Ground-state bootstrap of three planar rotors with ferromagnetic coupling

The angles φⱼ have period 2π, and nⱼ = −i ∂/∂φⱼ has no cut-off. H = n₁² + n₂² + n₃² + V, with
  V = 2 cos φ₂ − 0.5 cos(φ₁ − φ₂) − 0.5 cos(φ₂ − φ₃).
Bound the ground energy E₀ on both sides.

Bounds, including derived ones, are rounded outwards (lower ones down, upper ones up). Gaps and growth factors come from the printed numbers.

The ground state is invariant under (φ₁, φ₂, φ₃) → (−φ₁, −φ₂, −φ₃) and (φ₁, φ₃) → (φ₃, φ₁). For an angle θ, write i[H, θ] = 2κm with [θ, m] = i, and V′ = i[m, V]. The stationarity of m sin tθ is the recursion 2κt⟨m cos tθ m⟩ = ⟨V′ sin tθ⟩ − ½κt³⟨cos tθ⟩. For instance, at t = 1:
  θ = φ₁ − φ₂: κ = 2, m = 0.5n₁ − 0.5n₂, V′ = sin φ₂ + 0.5 sin(φ₁ − φ₂) − 0.25 sin(φ₂ − φ₃)
    ⟨m cos θ m⟩ = (2 − 4⟨cos φ₁⟩ + ⟨cos(φ₁ − φ₃)⟩ − 8⟨cos(φ₁ − φ₂)⟩ + 4⟨cos(φ₁ − 2φ₂)⟩ − 2⟨cos(2φ₁ − 2φ₂)⟩ − ⟨cos(φ₁ − 2φ₂ + φ₃)⟩)/32
  θ = φ₂: κ = 1, m = n₂, V′ = −2 sin φ₂ − 0.5 sin(φ₁ − φ₂) + 0.5 sin(φ₂ − φ₃)
    ⟨m cos θ m⟩ = −0.5 + 0.125⟨cos φ₁⟩ − 0.25⟨cos φ₂⟩ + 0.125⟨cos φ₃⟩ + 0.5⟨cos 2φ₂⟩ − 0.125⟨cos(φ₁ − 2φ₂)⟩ − 0.125⟨cos(2φ₂ − φ₃)⟩

For a real periodic F, H is the local energy ε = (H exp F)/exp F plus a positive form in the operators ∂ⱼ − ∂ⱼF. Take
  F = −0.77 cos φ₂ + 0.15 cos(φ₁ − φ₂) + 0.15 cos(φ₂ − φ₃)
  ∂₁F = −0.15 sin(φ₁ − φ₂)
  ∂₂F = 0.77 sin φ₂ + 0.15 sin(φ₁ − φ₂) − 0.15 sin(φ₂ − φ₃)
  ∂₃F = 0.15 sin(φ₂ − φ₃)
  ε = −0.34145 + 0.1155 cos φ₁ + 1.23 cos φ₂ + 0.1155 cos φ₃ − 0.0225 cos(φ₁ − φ₃) − 0.2 cos(φ₁ − φ₂) + 0.29645 cos 2φ₂ − 0.2 cos(φ₂ − φ₃) − 0.1155 cos(φ₁ − 2φ₂) − 0.1155 cos(2φ₂ − φ₃) + 0.0225 cos(2φ₁ − 2φ₂) + 0.0225 cos(φ₁ − 2φ₂ + φ₃) + 0.0225 cos(2φ₂ − 2φ₃)
A sum of squares proves ε ≥ −1.76, so E₀ ≥ −1.76. With more harmonics,
  F = −0.17 cos φ₁ − 0.96 cos φ₂ + 0.15 cos(φ₁ − φ₂) − 0.03 cos 2φ₂ + 0.23 cos(φ₂ − φ₃) + 0.01 cos(φ₁ − 2φ₂) + 0.03 cos(2φ₂ − φ₃)
  ε = −0.55495 − 0.0248 cos φ₁ + 0.9827 cos φ₂ + 0.2244 cos φ₃ + 0.01445 cos 2φ₁ + 0.009 cos(φ₁ + φ₂) − 0.0357 cos(φ₁ − φ₃) − 0.1808 cos(φ₁ − φ₂) + 0.3425 cos 2φ₂ + 0.0138 cos(φ₂ + φ₃) + 0.0176 cos(φ₂ − φ₃) − 0.0255 cos(2φ₁ − φ₂) − 0.009 cos(φ₁ + φ₂ − φ₃) − 0.0046 cos(φ₁ − φ₂ − φ₃) − 0.094 cos(φ₁ − 2φ₂) + 0.0576 cos 3φ₂ − 0.0708 cos(2φ₂ − φ₃) + 0.0208 cos(2φ₁ − 2φ₂) + 0.0345 cos(φ₁ − 2φ₂ + φ₃) − 0.0282 cos(φ₁ − 3φ₂) + 0.0018 cos 4φ₂ − 0.0714 cos(3φ₂ − φ₃) + 0.0529 cos(2φ₂ − 2φ₃) + 0.0045 cos(2φ₁ − 3φ₂) + 0.0136 cos(φ₁ − 3φ₂ + φ₃) − 0.0012 cos(φ₁ − 4φ₂) − 0.0036 cos(4φ₂ − φ₃) + 0.0207 cos(3φ₂ − 2φ₃) + 0.00025 cos(2φ₁ − 4φ₂) + 0.0012 cos(φ₁ − 4φ₂ + φ₃) + 0.00225 cos(4φ₂ − 2φ₃)
Now ε ≥ −1.5, so E₀ ≥ −1.5.

At level L, an operator O combines products of up to L of V's exponentials, and of up to L − 1 with one nⱼ. Every state has ⟨O†O⟩ ≥ 0, and the ground state is stationary and has ⟨O†[H, O]⟩ ≥ 0 too. The least and greatest ⟨H⟩ that they allow bound E₀, by exactly checked semidefinite duals. The gap is from the lower bound to the best trial energy, relative to the energy gained from V, −E₀ ≈ 1.24.

L | operators | lower, from ⟨O†O⟩ alone | lower | upper | gap | seconds
1 | 10 | −1.48 | −1.39 | none | 0.12 | 0.1
2 | 46 | −1.257 | −1.2399 | 0.16 | 0.0034 | 0.6
3 | 138 | −1.2389 | −1.235693 | −0.92 | 2.7×10⁻⁵ | 28

Trial states give E₀ ≤ −1.204 (a product state) and E₀ ≤ −1.235660 (all |nⱼ| ≤ 9). The bootstrap's upper bound can't pass about −1.01, the ground energy with n shifted by (0.5, 0.5, 0.5), whose commutators are the same. With constraints left out at level 2:

restriction | lower | distance from the best trial energy grows by
no exponential multiplies an nⱼ | −1.271 | ×8.3
only multiples of one term's angle | −1.248 | ×2.9
⟨O†[H, O]⟩ ≥ 0 only at level 1, stationarity kept | −1.254 | ×4.3
no product of two exponentials | −1.265 | ×6.9
no new operator uses φ₁ − φ₂ or φ₂ − φ₃ | −1.308 | ×17

The constraints bound other means too. The last two columns are uncertified.

mean of | certified at level 2, with ⟨H⟩ ≤ the trial energy | an optimum of ⟨O†O⟩ ≥ 0 at level 1 | product state
cos(φ₁ − φ₂) | [0.295, 0.357] | 0.46 | 0.26
cos φ₂ | [−0.764, −0.747] | −0.76 | −0.77
n₁² | [0.055, 0.085] | 0.076 | 0.062
n₁n₂ | [−0.0304, −0.0222] | −0.014 | 0 within 10⁻⁴

O = −sin φ₂ + 0.4 sin(φ₁ − φ₂) − 0.4 sin(φ₂ − φ₃) has zero mean, ⟨O[H, O]⟩ ≤ 0.654 and ⟨O²⟩ ≥ 0.345, so E₁ − E₀ ≤ 1.896 (diagonalization gives 0.966). Second-order perturbation theory gives −2.125, which is provably too low. The harmonic approximation min V + ½Σω, with min V ≈ −3 and ω ≈ 0.79, 1, 2.52, gives −0.845, which is provably too high.